The order of the low levels of He₅⁸⁺ (regular pentagon, R = 1.25 bohr)

Two electrons move in the continuum around fixed nuclei: He(1), He(2), He(3), He(4) and He(5) go round a regular pentagon of side R, where R = 1.25. In atomic units Ĥ = h₁ + h₂ + 1/r₁₂, with h = −∇²/2 − 2/r_He(1) − 2/r_He(2) − 2/r_He(3) − 2/r_He(4) − 2/r_He(5). Energies omit the nuclear repulsion, 5·4/1.25 + 5·4/2.0225 ≈ 25.889. The point group is D5h, with He(1) at (1.06, 0, 0) and the others placed by symmetry. Levels are numbered 1¹A₁′, 2¹A₁′, … in each sector. How much of their order can be proved?

Bounds are rounded outwards (lower ones down, upper ones up). Gaps come from the printed numbers.

The states of h below −3.4 are counted by the eigenvalues above 1 of its Birman–Schwinger kernel. Expanding that in 1425 Sturmians, with a bound on the rest, shows that eigenvalue number 15 is at most 0.938, so there are only 14: 3×a₁′ + 2×e₁′ + 2×e₂′ + a₂″ + e₁″. Gaussian orbitals |i⟩ approximate those, and a₂″ + 2×a₁′ + e₁′ + e₁″ + e₂′ more allow for correlation. Bounds on their residuals prove h ≥ Σ eᵢ|i⟩⟨i| − 3.4(1 − P), where P projects on all 23. These are the main ones used below, with their radius about the centre of charge and their e:

orbital | √⟨r²⟩ | e
1a₁′ | 1.02 | −8.201
1e₁′ | 1.18 | −7.159
1e₂′ | 1.33 | −5.747
1a₂″ | 1.32 | −5.200
2a₁′ | 1.5 | −4.744

Without repulsion a configuration has its bare energy, the sum of its e. A state with an electron outside P is only known to lie above −8.201 − 3.4 = −11.601, a ceiling on every bound from these orbitals. Bazley's projection restores part of the repulsion: by Cauchy–Schwarz, 1/r₁₂ is at least the operator that is (Q r₁₂ Q)⁻¹ on a set Q of configurations and 0 elsewhere, so that replacement lowers every level. Here Q holds all 529 products, and the true Ĥ in the same space gives upper bounds (21 s). Each gap is relative to the level's distance below the one-electron ion at −8.200.

level | leading configuration (uncertified) | its bare energy | lower | upper | gap
1¹A₁′ | (1a₁′)² 97% | −8.201 − 8.201 = −16.402 | −15.545 | −15.516 | 0.40%
1³E₁′ | 1a₁′ 1e₁′ over 99% | −8.201 − 7.159 = −15.360 | −14.740 | −14.730 | 0.15%
1¹E₁′ | 1a₁′ 1e₁′ 97% | −8.201 − 7.159 = −15.360 | −14.376 | −14.301 | 1.2%
1¹E₂′ | (1e₁′)² 77% | −7.159 − 7.159 = −14.318 | −13.670 | −13.658 | 0.22%
1³A₂′ | (1e₁′)² over 99% | −7.159 − 7.159 = −14.318 | −13.640 | −13.622 | 0.33%
2¹A₁′ | (1e₁′)² 94% | −7.159 − 7.159 = −14.318 | −13.431 | −13.338 | 1.8%
1³E₂′ | 1a₁′ 1e₂′ 98% | −8.201 − 5.747 = −13.948 | −13.285 | −13.249 | 0.71%
2¹E₂′ | 1a₁′ 1e₂′ 72% | −8.201 − 5.747 = −13.948 | −13.056 | −12.920 | 2.9%
1³A₂″ | 1a₁′ 1a₂″ 99% | −8.201 − 5.200 = −13.401 | −12.748 | −12.731 | 0.38%
1¹A₂″ | 1a₁′ 1a₂″ 98% | −8.201 − 5.200 = −13.401 | −12.633 | −12.593 | 0.91%
2³E₂′ | 1e₁′ 1e₂′ 98% | −7.159 − 5.747 = −12.906 | −12.372 | −12.354 | 0.43%
1³A₁′ | 1a₁′ 2a₁′ 98% | −8.201 − 4.744 = −12.945 | −12.293 | −12.268 | 0.61%
2³E₁′ | 1e₁′ 1e₂′ 99% | −7.159 − 5.747 = −12.906 | −12.245 | −12.203 | 1.0%
3¹A₁′ | 1a₁′ 2a₁′ 96% | −8.201 − 4.744 = −12.945 | −12.157 | −12.089 | 1.7%
2¹E₁′ | 1e₁′ 1e₂′ 90% | −7.159 − 5.747 = −12.906 | −12.139 | −12.026 | 3.0%
3¹E₂′ | 1e₁′ 1e₂′ 84% | −7.159 − 5.747 = −12.906 | −12.008 | −11.855 | 4.2%
1¹E₁″ | 1e₁′ 1a₂″ 56% | −7.159 − 5.200 = −12.359 | −11.803 | −11.787 | 0.45%
1³E₁″ | 1e₁′ 1a₂″ 66% | −7.159 − 5.200 = −12.359 | −11.758 | −11.737 | 0.59%

The same calculation puts every other level at −11.641 or above, so exactly 4·1 + 6·2 + 3·3 + 5·6 = 55 states lie lower, counting each level's spin and spatial degeneracy. The proved order is 1¹A₁′ < 1³E₁′ < 1¹E₁′ < 1¹E₂′ < 1³A₂′ < 2¹A₁′ < 1³E₂′ < 2¹E₂′ < 1³A₂″ < 1¹A₂″ < 2³E₂′ < 1³A₁′ < 2³E₁′ < {3¹A₁′, 2¹E₁′} < 3¹E₂′ < 1¹E₁″ < 1³E₁″, with overlapping enclosures in braces. Repulsion puts 2³E₁′ below 3¹A₁′, although 1e₁′ 1e₂′ starts 0.039 above 1a₁′ 2a₁′.

Separate Temple–Lehmann bounds with correlated Gaussians narrow 1¹A₁′ to [−15.5192342, −15.5192074], 1³E₁′ to [−14.7311302, −14.7310623] and 1¹E₁′ to [−14.311914, −14.311756].

Where one configuration makes up at least half of both a triplet and a singlet of the same symmetry, the best of these enclosures test Hund's rule. The means are those of the pure configuration in each spin:

configuration | levels | ⟨r₁₂⟩ | ⟨1/r₁₂⟩ | singlet − triplet | lower level
1a₁′ 1e₁′ | 1³E₁′, 1¹E₁′ | 1.74, 1.14 | 0.642, 1.15 | [0.4191483, 0.4193742] | triplet
1a₁′ 1e₂′ | 1³E₂′, 2¹E₂′ | 1.59, 1.51 | 0.715, 0.946 | [0.193, 0.365] | triplet
1a₁′ 1a₂″ | 1³A₂″, 1¹A₂″ | 1.66, 1.46 | 0.689, 0.865 | [0.098, 0.155] | triplet
1e₁′ 1e₂′ | 2³E₂′, 3¹E₂′ | 2.00, 1.27 | 0.553, 1.09 | [0.346, 0.517] | triplet
1a₁′ 2a₁′ | 1³A₁′, 3¹A₁′ | 1.67, 1.57 | 0.699, 0.916 | [0.111, 0.204] | triplet
1e₁′ 1e₂′ | 2³E₁′, 2¹E₁′ | 1.66, 1.61 | 0.707, 0.933 | [0.064, 0.219] | triplet
1e₁′ 1a₂″ | 1³E₁″, 1¹E₁″ | 1.68, 1.65 | 0.684, 0.755 | [−0.066, −0.029] | singlet